Quantum bond vibrations in a C₁₅H₁₃⁺ skeleton with one five-membered ring and one six-membered ring

In a Su–Schrieffer–Heeger model without Coulomb terms, 14 π electrons in all, each of spin ½, move on 15 carbon atoms, bonded along 1–2–3–4–5–6–7–8–9–10–5, 8–11–12–13–14–15–11. The one-electron matrix h has −t on each of the 16 bonds, and each t is the coordinate of its own untruncated oscillator, with the potential (t − 1)²/κ and the quantum ω. In units of an unstrained bond's hopping, κ = 0.5 and ω = 0.2. Enclose the ground energy E, counted from the free oscillators' zero-point energy.

Bounds are rounded outwards (lower ones down, upper ones up), and both terms of a bond's energy are rounded so as to lower it. The tables' gaps come from the printed numbers.

At t = 1, det(x + h) = (x − 1)(x + 1)(x² + x − 1)(x¹¹ − x¹⁰ − 13x⁹ + 12x⁸ + 60x⁷ − 50x⁶ − 118x⁵ + 86x⁴ + 91x³ − 55x² − 17x + 8). The occupied Hückel levels are −2.320, −2.025, −1.645, −1.285, −1.000, −0.675, −0.618, which give −19.136. A Lewis structure that doubles 2–3, 4–5, 6–7, 8–11, 9–10, 12–13, 14–15, at t = 1.5, gives E ≤ −7·2.5 = −17.5.

At any geometry the electrons' energy is at least −tr|X| − μ, with X = h − μ, and tr|X| ≤ tr(A + XA⁻¹X)/2 for every matrix A > 0. That is quadratic in the t's, so H lies above a set of softened harmonic oscillators. For μ = 0 and a diagonal A, each atom adds −A/2. A bond gains −ct², with c the mean of 1/A on its two atoms, and its ground energy is −c/(1 − κc) + (ω/2)(√(1 − κc) − 1).
A = 2, as in McClelland's bound, gives E ≥ −15·1 − 16(0.6667 + 0.0134) = −25.8816. Better, take A = 1.4 on the one atom with one bond, 1.9 on the eleven atoms with two bonds and 2.3 on the three atoms with three bonds:
one bond of type 1–2: c = 165/266, 1 − κc = 367/532, energy −0.8992 − 0.017
seven bonds of type 2–2: c = 10/19, 1 − κc = 14/19, energy −0.7143 − 0.0142
seven bonds of type 2–3: c = 210/437, 1 − κc = 332/437, energy −0.6326 − 0.0129
one bond of type 3–3: c = 10/23, 1 − κc = 18/23, energy −0.5556 − 0.0116
So E ≥ −(1·1.4 + 11·1.9 + 3·2.3)/2 − 1·0.9162 − 7·0.7285 − 7·0.6455 − 1·0.5672 = −25.7014.

From above, relaxing the bonds to t = 1 + κp, with p the bond order, moves the levels to −2.97, −2.61, −2.16, −1.65, −1.39, −0.95, −0.89, at an elastic cost of 3.076. From the unrounded levels, that determinant gives E ≤ −22.163, and mixing in states with one phonon and one electron–hole pair gives E ≤ −22.253 (40 ms). The unrounded levels' HOMO–LUMO gap goes from 0.278 to 0.544. The tables give upper minus lower bound relative to the upper bound's gain over Hückel, here 3.117. The choice A = |X|, with μ at the Fermi level, makes the inequality exact at one geometry. At the relaxed one its diagonal is 1.31, 1.83, 1.69, 1.68, 2.03, 1.74, 1.72, 2.04, 1.72, 1.74, 1.88, 1.62, 1.63, 1.63, 1.62. The first two rows are worked above, and the last bound is a separate certificate with a full matrix A.
A | E ≥ | gap
a number | −25.8816 | 116%
by number of bonds | −25.7014 | 111%
|X| with every t ≈ 1.30 | no bound: the oscillators are unstable | undefined
|X| at the relaxed geometry | no bound: the oscillators are unstable | undefined
optimized (20 ms) | −22.667 | 13%

The optimized A leaves frequencies of 0.46, 0.48, 0.60, 0.66, 0.67, 0.72, 0.72, 0.72, 0.74, 0.77, 0.78, 0.83, 0.83, 0.84, 0.86, 0.87 times ω. Against the determinant it loses 0.504, 11% of that in the potential's minimum and 89% in zero-point energy, while the phonon admixture gains 0.090. Uncertified:
bonds | Hückel p | relaxed t | mean t in the lower bound
1–2 | 0.76 | 1.42 | 1.41
2–3 | 0.58 | 1.25 | 1.25
3–4 | 0.61 | 1.35 | 1.34
4–5 | 0.59 | 1.28 | 1.26
5–6, 5–10 | 0.49 | 1.25 | 1.25
6–7, 9–10 | 0.77 | 1.39 | 1.37
7–8, 8–9 | 0.49 | 1.23 | 1.25
8–11 | 0.56 | 1.32 | 1.27
11–12, 11–15 | 0.47 | 1.20 | 1.22
12–13, 14–15 | 0.77 | 1.42 | 1.36
13–14 | 0.47 | 1.18 | 1.23

one change | range of relaxed t | E ≥, relaxed A | E ≥, optimized A | E ≤ | gap
ω = 0.03 | as above | unstable | −22.251 | −22.179 | 2.4%
ω = 0.3 | as above | unstable | −22.882 | −22.290 | 19%
ω = 0.5 | as above | unstable | −23.273 | −22.352 | 29%
ω = 1 | as above | unstable | −24.127 | −22.472 | 50%
κ = 0.1 | 1.05 to 1.08 | −19.877 | −19.867 | −19.757 | 18%
κ = 0.2 | 1.09 to 1.16 | −20.609 | −20.579 | −20.379 | 16%
κ = 0.3 | 1.12 to 1.24 | −21.339 | −21.281 | −21.002 | 15%
κ = 1.2 | 1.30 to 2.09 | unstable | −27.471 | −26.706 | 10%
κ = 1.5 | 1.34 to 2.39 | unstable | −29.536 | −28.645 | 9.4%